Seven quantum particles joined as a network of 11 bonds: bounds from springs

Seven distinguishable particles of mass 1, except that number 6 has mass 10, move in the two-dimensional continuum at zero total momentum. They are bonded along 12, 13, 24, 25, 26, 34, 35, 36, 46, 56, 57, and H = Σpᵢ²/2mᵢ + Σ_bonds v(r), with ħ = 1. Bound the ground-state energy E for v = −1/r and v = r.

Bounds are rounded outwards (lower ones down, upper ones up), and the constants in their formulas in the safe direction. Percentages come from the printed numbers.

If the kinetic energy is at least Σap², with each p conjugate to its bond, then E is at least the sum of the lowest levels e(a) of ap² + v. The naive split divides each particle's 1/2m equally among its bonds. Any springs kr²/2 on the bonds give a split that wastes nothing: if their ground state has ⟨r²⟩ = D on a bond, then a = kD²/2 and p = Σₗ⟨rₗ·r⟩pₗ/⟨r²⟩ (optimized Hall–Post). In the tables D, a and e are rounded down in turn, and sums count each bond of a row. For k = 1 the normal modes' z = ω² solve (z − 4)(10z⁵ − 144z⁴ + 732z³ − 1613z² + 1504z − 480) = 0, and are 0.696, 1.13, 2.60, 3.83, 4, 6.14, so Σω = ΣD ≈ 9.945.
bonds | naive a | D | a
12, 13 | 1/4 + 1/8 = 3/8 | 1.08108 | 0.58436
24, 34 | 1/8 + 1/6 = 7/24 | 0.97767 | 0.47791
25, 35 | 1/8 + 1/8 = 1/4 | 0.95111 | 0.45230
26, 36 | 1/8 + 1/80 = 11/80 | 0.64045 | 0.20508
46 | 1/6 + 1/80 = 43/240 | 0.69415 | 0.24092
56 | 1/8 + 1/80 = 11/80 | 0.65642 | 0.21544
57 | 1/8 + 1/2 = 5/8 | 1.29341 | 0.83645

For v = −1/r, scaling gives e(a) = −1/a. The best springs obey k ∝ 1/D^(3/2), solved by iteration (0.06 s) and rounded.
bond | naive e | e at k = 1 | tuned k | D | a | e
12 (×2) | −2.667 | −1.712 | 0.25 | 1.9620 | 0.4811 | −2.079
24 (×2) | −3.429 | −2.093 | 0.46 | 1.3015 | 0.3895 | −2.568
25 (×2) | −4.000 | −2.211 | 0.47 | 1.2802 | 0.3851 | −2.597
26 (×2) | −7.273 | −4.877 | 1 | 0.7745 | 0.2999 | −3.335
46 | −5.582 | −4.151 | 0.9 | 0.8296 | 0.3097 | −3.229
56 | −7.273 | −4.642 | 0.95 | 0.8036 | 0.3067 | −3.261
57 | −1.600 | −1.196 | 0.082 | 4.1041 | 0.6905 | −1.449
Summing over bonds gives E ≥ −49.193 (naive), −31.775 (k = 1) and −29.097 (tuned k). Parabolas α + 4.6 kr²/2 that touch v lie above it, so envelope theory gives Σα + Σω ≤ −21.807 + 6.778 × √4.6, and E ≤ −7.269. A Gaussian with variances sD has ⟨H⟩ ≤ 1.6945/s − 12.442/√s, so E ≤ −22.839 at s = 0.0742. Write it as exp(−ρ²/4s). Any function of this hyperradius ρ sees at most −0.56484∇² − 40.339/ρ in 12 dimensions, the operator that reproduces those terms, so E ≤ −23.808.
Thus −29.097 ≤ E ≤ −23.808. Relative to the best upper bound, the three splits fall short by 107%, 33% and 22%, and the envelope misses by 69%. Tuning the springs closes 34% of the gap left at k = 1.

For v = r, scaling gives e(a) ≥ 1.73721 a^(1/3). The best springs obey k ∝ 1/√D, solved by iteration (0.06 s) and rounded.
bond | naive e | e at k = 1 | tuned k | D | a | e
12 (×2) | 1.252 | 1.45237 | 0.74 | 1.23547 | 0.56476 | 1.43595
24 (×2) | 1.152 | 1.35821 | 0.8 | 1.06641 | 0.45489 | 1.33604
25 (×2) | 1.094 | 1.33350 | 0.81 | 1.03647 | 0.43507 | 1.31635
26 (×2) | 0.896 | 1.02445 | 1 | 0.67597 | 0.22846 | 1.06199
46 | 0.979 | 1.08096 | 0.96 | 0.73360 | 0.25832 | 1.10638
56 | 0.896 | 1.04142 | 0.99 | 0.69357 | 0.23811 | 1.07674
57 | 1.485 | 1.63681 | 0.65 | 1.58305 | 0.81446 | 1.62234
Summing over bonds gives E ≥ 12.148 (naive), 14.09625 (k = 1) and 14.10612 (tuned k). Parabolas α + 1.3 kr²/2 that touch v lie above it, so envelope theory gives Σα + Σω ≤ 5.101 + 8.986 × √1.3, and E ≤ 15.347. A Gaussian with variances sD has ⟨H⟩ ≤ 2.2465/s + 13.682 √s, so E ≤ 14.160 at s = 0.476. Functions of its hyperradius see at most −0.74884∇² + 4.0328 ρ in 12 dimensions, so E ≤ 14.147.
Thus 14.10612 ≤ E ≤ 14.147. Relative to the best upper bound, the three splits fall short by 14%, 0.36% and 0.29%, and the envelope misses by 8.5%. Tuning the springs closes 19% of the gap left at k = 1.